Lowest energy at 8 flux quanta per cell in a rectangular lattice with plane group pm

A spinless charge in the infinite plane has H = (−i∇ − A)² + V, with

V = 0.1 C₁ − 0.1 C₂ + 0.1 C₃
C₁ = cos y
C₂ = cos x cos y
C₃ = cos x sin y

The coordinates are the phases bᵢ·r of the cell's reciprocal basis, so ∇² = ∂x² + 1.5∂y², with energies in units of ħ²b₁²/2m. Reciprocal vectors G = (h, j) have integer entries, and |G|² = h² + 1.5j². Lengths are in units of 1/b₁. The field B = curl A is uniform, and B times the cell's area is 2π × 8. Bound the bottom E₀ of the spectrum.

Bounds are rounded outwards (lower ones down, upper ones up) unless marked ≈, and the factors exp(−X/2) and √(1 − exp(−X)) below are rounded up. Percentages come from the printed numbers.

The cell's area is 4π²/√1.5, so B ≈ 1.5593936, and without V the Landau levels are (2n + 1)B. Term by term V ≥ −(0.1×1 + 0.1×1 + 0.1×1) = −0.3, and subdividing the cell proves V ≥ v = −0.224. Hence E₀ ≥ B + v ≥ 1.335. By the diamagnetic inequality, E₀ is also at least its value with no field, which plane waves put above −0.006. To mix the two, let K = (−i∇ − A)² ≥ B and write H = 0.9K + (0.1K + V). The bracket is at least the bottom of −0.1∇² + V, which plane waves put above −0.053. So E₀ ≥ 0.9B − 0.053 ≥ 1.350, better than either.

Let P project on the lowest Landau level. It turns a wave exp(iG·r) into exp(−X/2) times a unitary, with X = |G|²/2B. These are the waves of V and V²:

wave | G² | sum of coefficients' sizes ≤ | X | exp(−X/2) ≤
C₁ | 1.5 | 1 | 0.481 | 0.787
C₂ | 2.5 | 1 | 0.802 | 0.670
C₃ | 2.5 | 1 | 0.802 | 0.670
C₄ = cos x | 1 | 1 | 0.321 | 0.852
C₅ = cos 2x | 4 | 1 | 1.283 | 0.527
C₆ = cos 2y | 6 | 1 | 1.92 | 0.383
C₇ = sin 2y | 6 | 1 | 1.92 | 0.383
C₈ = cos x cos 2y | 7 | 1 | 2.244 | 0.326
C₉ = cos x sin 2y | 7 | 1 | 2.244 | 0.326
C₁₁ = cos 2x sin 2y | 10 | 1 | 3.206 | 0.202

So ‖PVP‖ ≤ 0.1×0.787 + 0.1×0.67 + 0.1×0.67 = 0.2127. Each wave leaks out of the level with amplitude √(1 − exp(−X)), so the squared coupling to higher levels is at most (0.1×0.618 + 0.1×0.743 + 0.1×0.743)² ≤ 0.0443. It's also at most ‖PV²P‖, and
V² = 0.01 − 0.01 C₄ + 0.005 C₅ + 0.005 C₆ − 0.005 C₇ − 0.01 C₈ + 0.01 C₉ − 0.005 C₁₁
makes that at most 0.01 + 0.01×0.852 + 0.005×0.527 + 0.005×0.383 + 0.005×0.383 + 0.01×0.326 + 0.01×0.326 + 0.005×0.202 ≤ 0.0326. The two blocks of H are at least B − 0.2127 ≥ 1.3466 and 3B + v ≥ 4.4541. The 2×2 matrix with that diagonal and squared coupling 0.0326 gives E₀ ≥ 1.336, which is no improvement. From above, the level's Gaussian state damps each wave by exp(−X). Centred at (1, 5/6)π, where C₁ ≈ −0.87, C₂ ≈ 0.87 and C₃ ≈ −0.50, it gives E₀ ≤ 1.445.

The unitaries for (1, 0) and (0, 1) commute up to exp(±2πi × 1/8), so they reduce to 8×8 clock and shift matrices, times phases exp(iθ₁) and exp(iθ₂). Now let P keep N levels. At each θ, Ritz's method gives an upper bound. Any E < (2N + 1)B + v is a lower one if no eigenvalue falls below it on subtracting [PV²P − (PVP)²]/[(2N + 1)B + v − E] (Schur). The best state's energy is stationary in θ, so a grid of half-spacing δ misses it by at most ½Σ|V(G)|(|h| + |j|)²δ² ≈ 0.333δ², an allowance that the lower bounds include.

N | (2N + 1)B + v | E₀ ≥ | E₀ ≤ | width/(B − E₀) | allowance for θ | time
1 | 4.45 | 1.4354 | 1.4375 | 1.7% | 1.8×10⁻⁵ | 1.6 s
2 | 7.57 | 1.43579 | 1.43609 | 0.24% | 1.8×10⁻⁵ | 2.0 s
4 | 13.81 | 1.435822 | 1.435844 | 0.018% | 1.8×10⁻⁵ | 3.3 s

So 1.435822 ≤ E₀ ≤ 1.435844, and the lattice lowers the energy by between 0.123549 and 0.123572. The lowest level's upper bound alone finds 99% of the proved 0.123549. At other fields:

flux quanta | B | E₀ | B − E₀
0 | 0 | [−0.006, −0.005] | [0.005, 0.006]
4 | 0.7797 | [0.700, 0.701] | [0.078, 0.080]
8 | 1.5593936 | [1.435822, 1.435844] | [0.123549, 0.123572]
16 | 3.1188 | [2.954, 2.955] | [0.163, 0.165]